Order of two Bloch levels at Γ in a hexagonal lattice with plane group p6

A particle in the infinite continuum has H = −∇² + V, with

V = 0.1 C₁ − 0.05 C₂
C₁ = cos x + cos y + cos(x − y)
C₂ = cos(3x − 2y) + cos(2x + y) + cos(x − 3y)

The coordinates are the phases bᵢ·r of the cell's reciprocal basis, so ∇² = ∂x² + ∂x∂y + ∂y², with energies in units of ħ²b₁²/2m. Reciprocal vectors G = (h, j) have integer entries, and |G|² = h² + hj + j².

At Bloch vector k = (0, 0), sector A is even under (x, y) → (y, −x + y). Sector B is odd under (y, −x + y). Bound their lowest levels, E_A and E_B, and Δ = E_B − E_A.

Bounds and percentage ranges are rounded outwards (lower limits down, upper ones up), and each term in a sum's upper bound is rounded up. Percentages and bounds on Δ come from the printed numbers.

Term by term V ≥ −(0.1×3 + 0.05×3) = −0.45, and subdividing the cell proves V ≥ v = −0.215.

Sector A has symmetrized waves of kinetic energy 0, 1, 3, …, of which three are needed.

function | kinetic energy t | mean square
f₁ = 1 | 0 | 1
f₂ = cos x + cos y + cos(x − y) | 1 | 3/2
f₃ = cos(3x − 2y) + cos(2x + y) + cos(x − 3y) | 7 | 3/2

C₁f₁ = f₂
C₂f₁ = f₃
Vf₁ = 0.1 f₂ − 0.05 f₃

So f₁ has energy θ = 0, and squared couplings (after normalization) w₂ = 0.1²×(3/2) = 0.015 and w₃ = 0.05²×(3/2) = 0.00375. Orthogonal to f₁, H ≥ t + v ≥ 1 − 0.215 = 0.785. By the Schur complement, any E below 0.785 with Σ w/(t + v − E) ≤ θ − E is a lower bound. At E = −0.02 the sum is 0.015/0.805 + 0.00375/6.805 ≤ 0.0187 + 0.0006 = 0.0193, and θ − E = 0.02, so E_A ≥ −0.02. Temple's inequality, with variance Σw = 0.01875 and the second level at least 0.785, gives 0 − 0.01875/0.785 ≥ −0.024. V averages 0.1 in f₂, so f₁ + u f₂ has energy (0.3 u + 1.65 u²)/(1 + 1.5 u²), and u = −0.09 gives E_A ≤ −0.013.

Sector B starts at t = 1, 3, 4, …, of which seven are needed.

function | t | mean square
g₁ = sin x − sin y − sin(x − y) | 1 | 3/2
g₂ = sin(2x − y) − sin(x − 2y) − sin(x + y) | 3 | 3/2
g₃ = sin 2x − sin 2y − sin(2x − 2y) | 4 | 3/2
g₄ = sin(3x − y) − sin(2x − 3y) − sin(x + 2y) | 7 | 3/2
g₅ = sin 3x − sin 3y − sin(3x − 3y) | 9 | 3/2
g₆ = sin(4x − 2y) − sin(2x − 4y) − sin(2x + 2y) | 12 | 3/2
g₇ = sin(4x − 3y) − sin(3x + y) − sin(x − 4y) | 13 | 3/2

C₁g₁ = −g₁ + (1/2) g₃
C₂g₁ = (1/2) g₂ + (1/2) g₃ − (1/2) g₄ − (1/2) g₅ + (1/2) g₆ − (1/2) g₇
Vg₁ = −0.1 g₁ − 0.025 g₂ + 0.025 g₃ + 0.025 g₄ + 0.025 g₅ − 0.025 g₆ + 0.025 g₇

Here θ = 1 − 0.1 = 0.9, and w₂ = 0.025² = 0.000625, w₃ = 0.025² = 0.000625, w₄ = 0.025² = 0.000625, w₅ = 0.025² = 0.000625, w₆ = 0.025² = 0.000625 and w₇ = 0.025² = 0.000625. E must stay below 3 − 0.215 = 2.785. At E = 0.8991 the sum is 0.000625/1.8859 + 0.000625/2.8859 + 0.000625/5.8859 + 0.000625/7.8859 + 0.000625/10.8859 + 0.000625/11.8859 ≤ 0.00034 + 0.00022 + 0.00011 + 0.00008 + 0.00006 + 0.00006 = 0.00087, and θ − E = 0.0009, so E_B ≥ 0.8991. Temple's inequality, with variance Σw = 0.00375, gives 0.9 − 0.00375/1.885 ≥ 0.8980. V averages 0 in g₂, so g₁ + u g₂ has energy (0.9 − 0.05 u + 3 u²)/(1 + u²), and u = 0.012 gives E_B ≤ 0.8998.

So far 0.9121 ≤ Δ ≤ 0.9198, which already puts A lower. Now let P project on a sector's n functions of least kinetic energy, listed above or not. Ritz's upper bound ignores the rest. Schur's lower bound keeps the couplings to them, but lowers V to −0.215 among them. Aronszajn's lowers W = V + 0.215 ≥ 0 to WP(PWP)⁻¹PW, and also bounds the second level, which Temple's inequality needs.

sector | n | Ritz (upper) | Schur | Aronszajn | Temple | (upper − best lower)/splitting | time
A | 1 | 0.000 | −0.020 | −0.018 | −0.022 | 2.0% | 3 ms
A | 3 | −0.01349 | −0.01405 | −0.01404 | −0.01681 | 0.060% | 3 ms
A | 7 | −0.0140271 | −0.0140289 | −0.0140289 | −0.0140453 | 0.00020% | 4 ms
B | 1 | 0.90000 | 0.89915 | 0.89916 | 0.89801 | 0.092% | 4 ms
B | 3 | 0.89951 | 0.89920 | 0.89921 | 0.89831 | 0.033% | 2 ms
B | 7 | 0.899269 | 0.899214 | 0.899215 | 0.898961 | 0.0059% | 3 ms
B | 16 | 0.89921565 | 0.89921564 | 0.89921564 | 0.89921562 | 1.1×10⁻⁶% | 3 ms

Hence 0.91324274 ≤ Δ ≤ 0.91324455, and A is lower. Among all the levels at this k (uncertified), E_A is band 1 and E_B is band 2.

First-order perturbation theory gives Δ = 0.9. Second order gives 0 − 0.015/1 − 0.00375/7 ≈ −0.0155357 for A, which is provably too low, by 0.16% to 0.17% of |Δ|. For B it gives 0.9 − 0.000625/2 − 0.000625/3 − 0.000625/6 − 0.000625/8 − 0.000625/11 − 0.000625/12 ≈ 0.8991880, which is provably too low, by about 0.0030% of |Δ|.

Against E_A ≈ −0.0140288 (from a more precise calculation), at n = 3 the Ritz value, −0.0134937, is 0.0005351 too high and the Schur bound, −0.0140413, is 0.0000125 too low. The omitted part of the state has mean kinetic energy 7.0 and mean potential −0.06 (uncertified), where the bound assumes −0.215. Giving every omitted function the least of their kinetic energies, 4, makes the Schur bound −0.0144745, which multiplies its error by 36. Using the floor −0.45 instead makes the Schur bound −0.0140609, which multiplies its error by 2.6.